Contact forces on a line: energy bounds for AABBC with masses 4 : 1 : 1

Particles on a continuous line, at zero total momentum, have H = Σpᵢ²/2mᵢ − Σgᵢⱼ δ(xᵢ − xⱼ), with ħ = 1, masses m_A = 4, m_B = 1 and m_C = 1, and couplings g_AA = 3, g_AB = 3, g_AC = 1, g_BB = 3 and g_BC = 0. Like particles are bosons. Bound the bottom E of the spectrum of AABBC, and test its stability.

Bounds given as decimals are rounded outwards (lower ones down, upper ones up), and decimal values of ε down. Percentages come from the printed numbers.

Pairs. If the kinetic energy is shared out as Σaᵢⱼpᵢⱼ², with pᵢⱼ conjugate to xᵢ − xⱼ, each attractive pair contributes at least −g²/4a. With μ the reduced mass, the naive a = 1/(8μ) drops the pairs' overall motion, and Hall and Post's a = (mᵢ + mⱼ)/(2μΣm) does not. Their optimized version also mixes spectators' momenta into each pᵢⱼ (particles are numbered alphabetically). Percentages are gaps to the best upper bound, relative to its size.
The attractive pairs AA, AB, AC and BB get a = (1/16, 5/32, 5/32, 1/4) and E ≥ −36 + 4 × (−72/5) + 2 × (−8/5) − 9 = −529/5 (145%), or a = (2/11, 25/88, 25/88, 2/11) and E ≥ −99/8 + 4 × (−198/25) + 2 × (−22/25) − 99/8 ≥ −58.19 (35%). With p₁₂ = (p₁ − p₂)/2, p₁₃ = (p₁ − p₃)/2 + (9/32)p₂ + (31/128)p₄ + (19/64)p₅, p₁₅ = (p₁ − p₅)/2 + (257/542)p₂ + (129/271)(p₃ + p₄) and p₃₄ = (p₃ − p₄)/2, the shares can be a = (0.19423, 0.28937, 0.28284, 0.36238), rounded down, and E ≥ −50.67 (17%).

Orderings. Cut space into the orderings of the particles, and split each contact's g into shares y and y′ for the two orderings that meet there. In one ordering, give the particles numbers u that step up by y from left to right. Completing the squares |∂ᵢΨ + 2mᵢuᵢΨ|², with Σmu shifted to 0, absorbs those shares and leaves the energy ε = −2[Σmu² − (Σmu)²/Σm], so E ≥ min ε. One choice is y = g/2. Another is Barta's, 2mᵢuᵢ = −∂ᵢ ln ψ for ψ = exp(−Σκᵢⱼ|xᵢ − xⱼ|) with κ = μg, and then ε is ψ's local energy. Mirror images are counted together.
Here κ = 6 (AA), 12/5 (AB), 4/5 (AC), 3/2 (BB) and 0 (BC).
ordering | ε for y = g/2 | 2mu from ψ | its ε
AABBC | −639/11 | −58/5, 2/5, 33/10, 63/10, 8/5 | −43.41
AABCB | −342/11 | −58/5, 2/5, 33/10, 8/5, 63/10 | −43.41
AACBB | −279/11 | −58/5, 2/5, 8/5, 33/10, 63/10 | −43.41
ABABC | −720/11 | −58/5, −3/2, 26/5, 63/10, 8/5 | −849/20
ABACB | −540/11 | −58/5, −3/2, 26/5, 8/5, 63/10 | −849/20
ABBAC | −97 | −58/5, −3/2, 3/2, 10, 8/5 | −657/20
ABBCA | −599/11 | −58/5, −3/2, 3/2, 0, 58/5 | −35.89
ABCAB | −300/11 | −58/5, −3/2, 0, 34/5, 63/10 | −43.57
ABCBA | −36 | −58/5, −3/2, 0, 3/2, 58/5 | −35.89
ACABB | −31 | −58/5, 0, 2, 33/10, 63/10 | −42.61
ACBAB | −320/11 | −58/5, 0, −3/2, 34/5, 63/10 | −43.57
BAABC | −423/11 | −63/10, −34/5, 26/5, 63/10, 8/5 | −50.13
BAACB | −279/11 | −63/10, −34/5, 26/5, 8/5, 63/10 | −50.13
BABAC | −680/11 | −63/10, −34/5, 3/2, 10, 8/5 | −40.53
BACAB | −20 | −63/10, −34/5, 0, 34/5, 63/10 | −205/4
BBAAC | −509/11 | −63/10, −33/10, −2, 10, 8/5 | −39.57
Halving is limited by ABBAC, where u = (0, 3/2, 3, 9/2, 5) and E ≥ −2[469/4 − (55/2)²/11] = −97 (124%). Barta's choice is limited by BACAB, and gives E ≥ −205/4 (19%).

Best shares. Maximizing min ε, with y + y′ ≥ g at each contact, is a convex problem, whose solution is rounded here. The last column compares its multipliers with the orderings' probabilities in the best one-term trial state, each rounded so that they add up to 1.
ordering | y | ε | probability
AABBC | 1.5, 1.589, 1.5, −2.295 | −43.35 | 0.121 / 0.118
AABCB | 1.5, 1.705, −0.962, 2.295 | −43.33 | 0.033 / 0.033
AACBB | 1.5, 0.65, 0.962, 1.5 | −43.34 | 0.027 / 0.026
ABABC | 0.89, 1.411, 2.197, −2.122 | −43.35 | 0.100 / 0.100
ABACB | 0.953, 1.295, 0.18, 2.122 | −43.37 | 0.028 / 0.028
ABBAC | 0.821, 1.5, 0.803, −0.498 | −43.34 | 0.056 / 0.064
ABBCA | 0.901, 1.5, −0.695, 1.498 | −43.34 | 0.008 / 0.009
ABCAB | 0.971, 0.625, 0.82, 2.086 | −43.31 | 0.016 / 0.016
ABCBA | 0.914, 0.695, 0.695, 0.914 | −43.36 | 0.004 / 0.004
ACABB | 1.362, 0.35, 1.422, 1.5 | −43.34 | 0.025 / 0.024
ACBAB | 1.446, −0.625, 1.578, 2.099 | −43.37 | 0.018 / 0.018
BAABC | 2.11, 1.5, 2.13, −2.003 | −43.34 | 0.210 / 0.196
BAACB | 2.047, 1.5, 0.177, 2.003 | −43.34 | 0.059 / 0.055
BABAC | 2.179, 1.425, 0.87, −0.446 | −43.34 | 0.118 / 0.126
BACAB | 2.029, 0.823, 0.823, 2.029 | −43.38 | 0.018 / 0.016
BBAAC | 1.5, 1.575, 1.5, −0.362 | −43.34 | 0.159 / 0.167
So E ≥ −43.38, and with six decimals in y, E ≥ −43.341 (0.22%, 0.1 s).

Upper bounds. The state exp(−Σ c × gap between neighbours) is continuous if each rate c depends only on the two groups that the gap separates, and an ordering then has weight Π1/c, as does its mirror image.
Barta's ψ has c = 58/5 (A|ABBC), 63/10 (B|AABC), 8/5 (C|AABB), 56/5 (AA|BBC), 131/10 (AB|ABC), 58/5 (AC|ABB), 48/5 (BB|AAC) and 79/10 (BC|AAB), and the weighted mean of its unrounded ε gives E ≤ −43.09. Rates (12, 6.1, 1.7, 11, 13, 12, 9.8, 7.7) give −43.171, and a sum of six such terms gives −43.244 (7.4 s).

Result. The same method bounds the fragments, whose energies are the break-up thresholds. For the whole cluster, −43.341 ≤ E ≤ −43.244. The thresholds obey E(AABB) ≥ −41.711, E(AABC) ≥ −22.648, E(AAB) + E(BC) ≥ −21.047 and E(ABBC) ≥ −13.054, and the rest are no lower than the last, so AABBC is stable by at least 1.5.